The 4fδ level of BH⁵⁺ at R = 2.5 bohr

An electron in ℝ³ has H = −½Δ − 5/r_A − 1/r_B in atomic units, with A and B fixed 2.5 apart. In ξ = (r_A+r_B)/2.5 and η = (r_B−r_A)/2.5, 4fδ has axial angular momentum m = 2, no node in ξ and one node in η. We enclose the 4fδ eigenvalue E.

Bounds are rounded outwards (lower ones down, upper ones up). Gaps and percentages come from the printed numbers, unless stated otherwise.

At R = 0 the level is the 4f state of charge 6, at −9/8. 3dδ and 4fδ never cross, so at large R they end at −25/18 (n = 3 on A) and −25/32 (n = 4 on A), 4fδ with parabolic numbers n₁ = 0, n₂ = 1.

With E = −(8/25)p², 2r_Ar_B(H−E) splits into
X = −∂(ξ²−1)∂ + 4/(ξ²−1) + p²(ξ²−1) − 15ξ on ξ > 1 and Y = −∂(1−η²)∂ + 4/(1−η²) + p²(1−η²) − 10η on |η| < 1.
Let α be X's lowest eigenvalue, and β Y's second. Both grow with p, and they cancel at the p of 4fδ. So any p and λ with α ≥ λ ≥ −β prove E ≥ −(8/25)p², and the reverse inequalities prove the reverse.

For a lower bound take p = 1.86 and λ = −14.2, and put ν = 15/2p = 125/31 and x = 3.72(ξ−1). Expand in Laguerre functions, f = x e^(−x/2) Σ cₖLₖ⁽²⁾(x), whose squared norms go as the binomials C(k+2,2). X is the diagonal 7.44(k+3/2) − ν(ν−1) − 15, plus D†D with D = x d/dx + x/2 − 94/31, minus 7.44/(x+7.44). D†D is a sum of squares that link neighbouring k. The last term is −1 plus more squares, since f²x/(x+7.44) is the minimum of (f−d)² + xd²/7.44 over a second series d with coefficients dₖ. Dropping the squares that reach k ≥ 2 can only lower X + 14.2. It leaves a diagonal tail ≥ 12.0 and this form, exact in the proof and rounded here:
−2.867c₀² + 13.72c₁² + (2.032c₀ + 3c₁)² + (c₀ − d₀)² + 3(c₁ − d₁)² + 0.4032(d₀ − d₁)².
Gaussian elimination, here and below on the exact form, gives the pivots 1.40 (d₀), 1.55 (c₀), 3.23 (d₁), 0.666 (c₁). Each negative one counts an eigenvalue under λ, and with no negative pivot, α ≥ −14.2.

On series Σ (2l+1)uₗPₗ⁽²⁾(η) of associated Legendre functions, Y − 14.2 has the form Σ C(l+2,4)[(2l+1)(l²+l−24.2)uₗ² + 10(l+3)(uₗ−uₗ₊₁)² + 3.4596(l+3)(l+4)(uₗ−uₗ₊₂)²/(2l+3)]. Dropping the squares that reach l ≥ 7 leaves a tail ≥ 31.8 and this symmetric 5×5 band matrix:
l | diagonal | to l+1 | to l+2 | pivot
2 | −26.17 | −50 | −14.83 | −26.2
3 | 3.724 | −300 | −80.72 | 99.2
4 | 1062 | −1050 | −264.2 | 327
5 | 6164 | −2800 | – | 1153
6 | 19262 | – | – | 6346
With one negative pivot, β ≥ 14.2 and E ≥ −(8/25)(1.86)² ≥ −1.108.

For an upper bound keep every square, but set the coefficients with k ≥ 2 or l ≥ 7 to zero, which can only raise α and β. At p = 1.84, λ = −14.3 and ν = 375/92, X + 14.3 gives
−3.198c₀² + 12.48c₁² + (2.076c₀ + 3c₁)² + 3(1.076c₁)² + (c₀ − d₀)² + 3(c₁ − d₁)² + 0.4076(d₀ − d₁)² + 1.630d₁²,
which is about −0.74 at (d₀, c₀, d₁, c₁) = (6, 9, −1, −2), so α < −14.3. Y − 14.3 gives Σ C(l+2,4)[(2l+1)(l²+l−24.3)uₗ² + 10(l+3)(uₗ−uₗ₊₁)² + 3.3856(l+3)(l+4)(uₗ−uₗ₊₂)²/(2l+3)]:
l | diagonal | to l+1 | to l+2 | pivot
2 | −26.99 | −50 | −14.51 | −27.0
3 | −1.503 | −300 | −79.00 | 91.1
4 | 1043 | −1050 | −258.5 | 232
5 | 6780 | −2800 | – | −434
6 | 26887 | – | – | 67938
With 2 negative pivots, β < 14.3 and E < −1.083.

Keeping N Laguerre and L Legendre terms, and tuning p, gives these bounds on E. The spreads are the distances between the two bounds on α, and on β, at the true p.
N | L | α spread | β spread | lower | upper | gap/(−E) | time
0 | 0 | – | – | −2.83 | none | – | 8 ms
2 | 3 | 0.2 | 4 | −1.33 | −1.06 | 25% | 8 ms
2 | 5 | 0.2 | 0.06 | −1.103 | −1.087 | 1.5% | 9 ms
3 | 7 | 1×10⁻⁵ | 8×10⁻⁵ | −1.0917889 | −1.0917829 | 0.00055% | 10 ms
4 | 9 | 1×10⁻⁷ | 3×10⁻⁸ | −1.0917833412 | −1.0917833313 | 9.1×10⁻⁷% | 10 ms
The first row, with no squares, solves 6p + 7.5/p − 56.25/p² = 14. With long cuts but one whole group of squares omitted, the bound is −2.00 without 10(1−η) (83% too low), −1.30 without p²(1−η²) (19% too low), −1.25 without D†D (14% too low) and −1.114 without the differences of the dₖ (2.0% too low).

Uncertified, the eigenfunctions of X and Y for 4fδ have ⟨ξ⟩ = 2.257, ⟨ξ²⟩ = 5.519, ⟨η⟩ = 0.055 and ⟨η²⟩ = 0.265. So ⟨1/r_A⟩ = (4/5)(2.257 + 0.055)/(5.519 − 0.265) = 0.352, ⟨1/r_B⟩ = (4/5)(2.257 − 0.055)/(5.519 − 0.265) = 0.335. Their unrounded values give ⟨−½Δ⟩ = 1.00 and, by the virial theorem, dE/dR = 0.035.

Going through the united atom's n = 4 shell, cuts that reach a gap of 0.01% before rounding give:
level | ξ, η nodes | p | N | L | E
4sσ | 3, 0 | 1.7 | 6 | 7 | [−0.94902, −0.94900]
4pσ | 2, 1 | 1.8 | 5 | 8 | [−1.0123, −1.0122]
4pπ | 2, 0 | 1.7 | 5 | 6 | [−0.97442, −0.97438]
4dσ | 1, 2 | 1.9 | 4 | 8 | [−1.1910, −1.1908]
4dπ | 1, 1 | 1.8 | 4 | 7 | [−1.0611, −1.0610]
4dδ | 1, 0 | 1.8 | 4 | 6 | [−1.0070, −1.0069]
4fσ | 0, 3 | 2.0 | 4 | 9 | [−1.3090, −1.3089]
4fπ | 0, 2 | 1.9 | 4 | 8 | [−1.1739, −1.1737]
4fδ | 0, 1 | 1.8 | 3 | 7 | [−1.0918, −1.0917]
4fφ | 0, 0 | 1.8 | 3 | 5 | [−1.0409, −1.0407]
This proves 4fσ < 4dσ < 4fπ < 4fδ < 4dπ < 4fφ < 4pσ < 4dδ < 4pπ < 4sσ.